Twelve impenetrable particles of unequal masses

Point particles of masses 2, 4, 4, 3, 2, 2, 2, 3, 4, 3, 2 and 6 keep that order in a hard box of length 1. H = −Σ(1/mᵢ)∂ᵢ², and ψ vanishes at every contact, so this is a billiard in a 12-simplex. Bound its ground energy E, in units of π².

Bounds are rounded outwards (lower ones down, upper ones up). Percentages come from the printed bounds.

Equal masses m are free fermions with E = 650/m, and adding mass lowers E, so 325/3 ≤ E ≤ 325.

Let s₀, …, s₁₂ be the gaps. Their product φ is positive, and its local energy Hφ/φ, whose minimum is a lower bound (Barta), is 1/(s₀s₁) + 1/(2s₁s₂) + 1/(2s₂s₃) + 2/(3s₃s₄) + 1/(s₄s₅) + 1/(s₅s₆) + 1/(s₆s₇) + 2/(3s₇s₈) + 1/(2s₈s₉) + 2/(3s₉s₁₀) + 1/(s₁₀s₁₁) + 1/(3s₁₁s₁₂). Apply AM–GM with the weights (8, 4, 5, 5, 6, 6, 6, 5, 4, 5, 6, 5)/65. The resulting monomial is least at s = (8, 12, 9, 10, 11, 12, 12, 11, 9, 9, 11, 11, 5)/130, so π²E ≥ 8×65³/(5⁵·8⁸·9²⁷·10¹⁰·11⁴⁴·12⁶⁰·15¹⁵·16¹⁶·20⁵·30⁵)^(1/65), or E ≥ 141.1.

Dropping the kinetic energy of every (k + 1)-th particle turns it into a wall that may stand anywhere. A block between walls costs e/length², and by Hölder the blocks together cost at least (Σ∛e)³. Unequal blocks are triangles and tetrahedra, certified by finite elements. Their e and all cube roots are rounded down.

k | frozen particles | blocks' masses and e | cost
1 | 1, 3, 5, 7, 9, 11 | (4) 1/4; (3) 1/3; (2) 1/2; (3) 1/3; (3) 1/3; (6) 1/6 | (0.629 + 0.693 + 0.793 + 0.693 + 0.693 + 0.550)³ ≥ 66.47
1 | 2, 4, 6, 8, 10, 12 | (2) 1/2; (4) 1/4; (2) 1/2; (2) 1/2; (4) 1/4; (2) 1/2 | (0.793 + 0.629 + 0.793 + 0.793 + 0.629 + 0.793)³ ≥ 86.93
2 | 1, 4, 7, 10 | (4, 4) 5/4; (2, 2) 5/2; (3, 4) 1.450; (2, 6) 1.555 | (1.077 + 1.357 + 1.131 + 1.158)³ ≥ 105.3
2 | 2, 5, 8, 11 | (2) 1/2; (4, 3) 1.450; (2, 2) 5/2; (4, 3) 1.450; (6) 1/6 | (0.793 + 1.131 + 1.357 + 1.131 + 0.550)³ ≥ 122.1
2 | 3, 6, 9, 12 | (2, 4) 1.821; (3, 2) 2.062; (2, 3) 2.062; (3, 2) 2.062 | (1.221 + 1.272 + 1.272 + 1.272)³ ≥ 127.7
3 | 1, 5, 9 | (4, 4, 3) 3.888; (2, 2, 3) 6.125; (3, 2, 6) 4.358 | (1.572 + 1.829 + 1.633)³ ≥ 127.5
3 | 2, 6, 10 | (2) 1/2; (4, 3, 2) 4.953; (2, 3, 4) 4.953; (2, 6) 1.555 | (0.793 + 1.704 + 1.704 + 1.158)³ ≥ 153.9
3 | 3, 7, 11 | (2, 4) 1.821; (3, 2, 2) 6.125; (3, 4, 3) 4.304; (6) 1/6 | (1.221 + 1.829 + 1.626 + 0.550)³ ≥ 142.7
3 | 4, 8, 12 | (2, 4, 4) 4.581; (2, 2, 2) 7; (4, 3, 2) 4.953 | (1.660 + 1.912 + 1.704)³ ≥ 146.8

Each particle moves in k of its k + 1 rows, so E ≥ 66.47 + 86.93 ≥ 153.4, E ≥ (105.3 + 122.1 + 127.7)/2 ≥ 177.5 and E ≥ (127.5 + 153.9 + 142.7 + 146.8)/3 ≥ 190.3. From above, try Πsᵃ, with a power a for each gap.

gap | adjacent Σ1/m | a | Σ(1/m)/(2a − 1) | mean s
s₀ | 1/2 | 5/4 | 1/3 | 3.5/51 = 0.069
s₁ | 1/2 + 1/4 = 3/4 | 3/2 | 3/8 | 4/51 = 0.078
s₂ | 1/4 + 1/4 = 1/2 | 5/4 | 1/3 | 3.5/51 = 0.069
s₃ | 1/4 + 1/3 = 7/12 | 3/2 | 7/24 | 4/51 = 0.078
s₄ | 1/3 + 1/2 = 5/6 | 3/2 | 5/12 | 4/51 = 0.078
s₅ | 1/2 + 1/2 = 1 | 7/4 | 2/5 | 4.5/51 = 0.088
s₆ | 1/2 + 1/2 = 1 | 7/4 | 2/5 | 4.5/51 = 0.088
s₇ | 1/2 + 1/3 = 5/6 | 3/2 | 5/12 | 4/51 = 0.078
s₈ | 1/3 + 1/4 = 7/12 | 3/2 | 7/24 | 4/51 = 0.078
s₉ | 1/4 + 1/3 = 7/12 | 3/2 | 7/24 | 4/51 = 0.078
s₁₀ | 1/3 + 1/2 = 5/6 | 3/2 | 5/12 | 4/51 = 0.078
s₁₁ | 1/2 + 1/6 = 2/3 | 3/2 | 1/3 | 4/51 = 0.078
s₁₂ | 1/6 | 1 | 1/6 | 3/51 = 0.059

With Σ(2a + 1) = 51 and the fourth column's sum, Dirichlet's integral gives π²E ≤ 50×49×(67/15)/4. A polynomial factor improves on it:

degree | terms | E ≤ | excess over 190.3 | time
0 | 1 | 277.2 | 46% | 10 ms
1 | 13 | 274.2 | 44% | 10 ms
2 | 91 | 254.8 | 34% | 30 ms
3 | 455 | 249.5 | 31% | 0.8 s

So 190.3 ≤ E ≤ 249.5, where the lower bound is that of k = 3. The last trial state has the mean gaps (0.069, 0.080, 0.070, 0.075, 0.083, 0.090, 0.090, 0.083, 0.075, 0.075, 0.082, 0.077, 0.051).